Local energies for Rydberg atoms with blockade on a graph of six sites and six bonds

The bonds ⟨ij⟩ are 1–2, 2–3, 3–4, 4–5, 4–6, 5–6. Each atom is 0 or 1 (excited, at energy δ), and bonded atoms are never both excited. Each allowed flip has amplitude −g. Enclose the lowest eigenvalue E₀ for
  (a) g = 3; δ = 4
  (b) g = 3; δ = −1

Bounds are rounded outwards (lower ones down, upper ones up). Percentages come from the rounded numbers as printed.

(a) No off-diagonal element is positive, so by Perron–Frobenius some ground state is nonnegative and has every symmetry. Up to the site permutation (5 6), the amplitudes (with their weights) are ψ₁ on 000000 (1), ψ₂ on 100000 (1), ψ₃ on 010000 (1), ψ₄ on 001000 (1), ψ₅ on 000100 (1), ψ₆ on 000010 (2), ψ₇ on 101000 (1), ψ₈ on 100100 (1), ψ₉ on 100010 (2), ψ₁₀ on 010100 (1), ψ₁₁ on 010010 (2), ψ₁₂ on 001010 (2), ψ₁₃ on 101010 (2). The weight w counts the configurations that share an amplitude. H is symmetric for the squared norm Σ wψ², and ⟨H⟩ = Σ wψ(Hψ)/Σ wψ². On the amplitudes, H acts as
  (Hψ)₁ = −3ψ₂ − 3ψ₃ − 3ψ₄ − 3ψ₅ − 6ψ₆
  (Hψ)₂ = −3ψ₁ + 4ψ₂ − 3ψ₇ − 3ψ₈ − 6ψ₉
  (Hψ)₃ = −3ψ₁ + 4ψ₃ − 3ψ₁₀ − 6ψ₁₁
  (Hψ)₄ = −3ψ₁ + 4ψ₄ − 3ψ₇ − 6ψ₁₂
  (Hψ)₅ = −3ψ₁ + 4ψ₅ − 3ψ₈ − 3ψ₁₀
  (Hψ)₆ = −3ψ₁ + 4ψ₆ − 3ψ₉ − 3ψ₁₁ − 3ψ₁₂
  (Hψ)₇ = −3ψ₂ − 3ψ₄ + 8ψ₇ − 6ψ₁₃
  (Hψ)₈ = −3ψ₂ − 3ψ₅ + 8ψ₈
  (Hψ)₉ = −3ψ₂ − 3ψ₆ + 8ψ₉ − 3ψ₁₃
  (Hψ)₁₀ = −3ψ₃ − 3ψ₅ + 8ψ₁₀
  (Hψ)₁₁ = −3ψ₃ − 3ψ₆ + 8ψ₁₁
  (Hψ)₁₂ = −3ψ₄ − 3ψ₆ + 8ψ₁₂ − 3ψ₁₃
  (Hψ)₁₃ = −3ψ₇ − 3ψ₉ − 3ψ₁₂ + 12ψ₁₃
The row sums are −18, −11, −8, −8, −5, −8, −4, 2, −1, 2, 2, −1, 3, so E₀ ≥ −18 (Gershgorin).

For any positive ψ, the lowest level is a weighted average of the entry-by-entry ratios Hψ/ψ, as the overlap of ψ with that nonnegative ground state shows. So the least ratio is a lower bound (Barta), while ⟨H⟩ is an upper bound. ψ = (6, 3, 3, 3, 2, 3, 2, 1, 2, 1, 2, 2, 1) gives Hψ = (−51, −27, −21, −24, −16, −24, −8, −7, −5, −7, −2, −5, −6), with ratios −8.5, −9, −7, −8, −8, −8, −4, −7, −2.5, −7, −1, −2.5, −6. The least gives E₀ ≥ −9, and ⟨H⟩ = (−306 − 81 − 63 − 72 − 32 − 144 − 16 − 7 − 20 − 7 − 8 − 20 − 12)/(36 + 9 + 9 + 9 + 4 + 18 + 4 + 1 + 8 + 1 + 8 + 8 + 2) = −788/117 ≤ −6.7350.

ψ = (19, 9, 8, 8, 7, 8, 4, 4, 4, 3, 4, 4, 2) gives Hψ = (−144, −69, −58, −61, −50, −61, −31, −16, −25, −21, −16, −22, −12), with ratios of about −7.58, −7.67, −7.25, −7.625, −7.14, −7.625, −7.75, −4, −6.25, −7, −4, −5.5, −6. The least gives E₀ ≥ −31/4 = −7.75, and ⟨H⟩ = (−2736 − 621 − 464 − 488 − 350 − 976 − 124 − 64 − 200 − 63 − 128 − 176 − 48)/(361 + 81 + 64 + 64 + 49 + 128 + 16 + 16 + 32 + 9 + 32 + 32 + 8) = −3219/446 ≤ −7.2174.

Hence −7.75 ≤ E₀ ≤ −7.2174, a gap of 7.4% of the trial energy's depth below the best unsymmetrized configuration (at 0). Numerically (uncertified) E₀ ≈ −7.2754, so the lower bound has 89% of the slack.

(b) Now
  (Hψ)₁ = −3ψ₂ − 3ψ₃ − 3ψ₄ − 3ψ₅ − 6ψ₆
  (Hψ)₂ = −3ψ₁ − ψ₂ − 3ψ₇ − 3ψ₈ − 6ψ₉
  (Hψ)₃ = −3ψ₁ − ψ₃ − 3ψ₁₀ − 6ψ₁₁
  (Hψ)₄ = −3ψ₁ − ψ₄ − 3ψ₇ − 6ψ₁₂
  (Hψ)₅ = −3ψ₁ − ψ₅ − 3ψ₈ − 3ψ₁₀
  (Hψ)₆ = −3ψ₁ − ψ₆ − 3ψ₉ − 3ψ₁₁ − 3ψ₁₂
  (Hψ)₇ = −3ψ₂ − 3ψ₄ − 2ψ₇ − 6ψ₁₃
  (Hψ)₈ = −3ψ₂ − 3ψ₅ − 2ψ₈
  (Hψ)₉ = −3ψ₂ − 3ψ₆ − 2ψ₉ − 3ψ₁₃
  (Hψ)₁₀ = −3ψ₃ − 3ψ₅ − 2ψ₁₀
  (Hψ)₁₁ = −3ψ₃ − 3ψ₆ − 2ψ₁₁
  (Hψ)₁₂ = −3ψ₄ − 3ψ₆ − 2ψ₁₂ − 3ψ₁₃
  (Hψ)₁₃ = −3ψ₇ − 3ψ₉ − 3ψ₁₂ − 3ψ₁₃
The row sums are −18, −16, −13, −13, −10, −13, −14, −8, −11, −8, −8, −11, −12, so E₀ ≥ −18.

ψ = (6, 6, 3, 5, 3, 4, 6, 3, 4, 2, 2, 4, 5) gives Hψ = (−75, −75, −39, −65, −36, −52, −75, −33, −53, −22, −25, −50, −57), with ratios −12.5, −12.5, −13, −13, −12, −13, −12.5, −11, −13.25, −11, −12.5, −12.5, −11.4. The least gives E₀ ≥ −53/4 = −13.25, and ⟨H⟩ = (−450 − 450 − 117 − 325 − 108 − 416 − 450 − 99 − 424 − 44 − 100 − 400 − 570)/(36 + 36 + 9 + 25 + 9 + 32 + 36 + 9 + 32 + 4 + 8 + 32 + 50) = −3953/318 ≤ −12.4308.

ψ = (20, 19, 11, 17, 9, 14, 18, 8, 14, 6, 7, 13, 14) gives Hψ = (−252, −241, −131, −209, −111, −176, −228, −100, −169, −72, −89, −161, −177), with ratios of about −12.6, −12.68, −11.91, −12.29, −12.33, −12.57, −12.67, −12.5, −12.07, −12, −12.71, −12.38, −12.64. The least gives E₀ ≥ −89/7 ≥ −12.7143, and ⟨H⟩ = (−5040 − 4579 − 1441 − 3553 − 999 − 4928 − 4104 − 800 − 4732 − 432 − 1246 − 4186 − 4956)/(400 + 361 + 121 + 289 + 81 + 392 + 324 + 64 + 392 + 36 + 98 + 338 + 392) ≤ −12.4683.

Hence −12.7143 ≤ E₀ ≤ −12.4683, a gap of 2.6% of the trial energy's depth below the best unsymmetrized configuration (at −3). Numerically E₀ ≈ −12.4730, so the lower bound has 98% of the slack.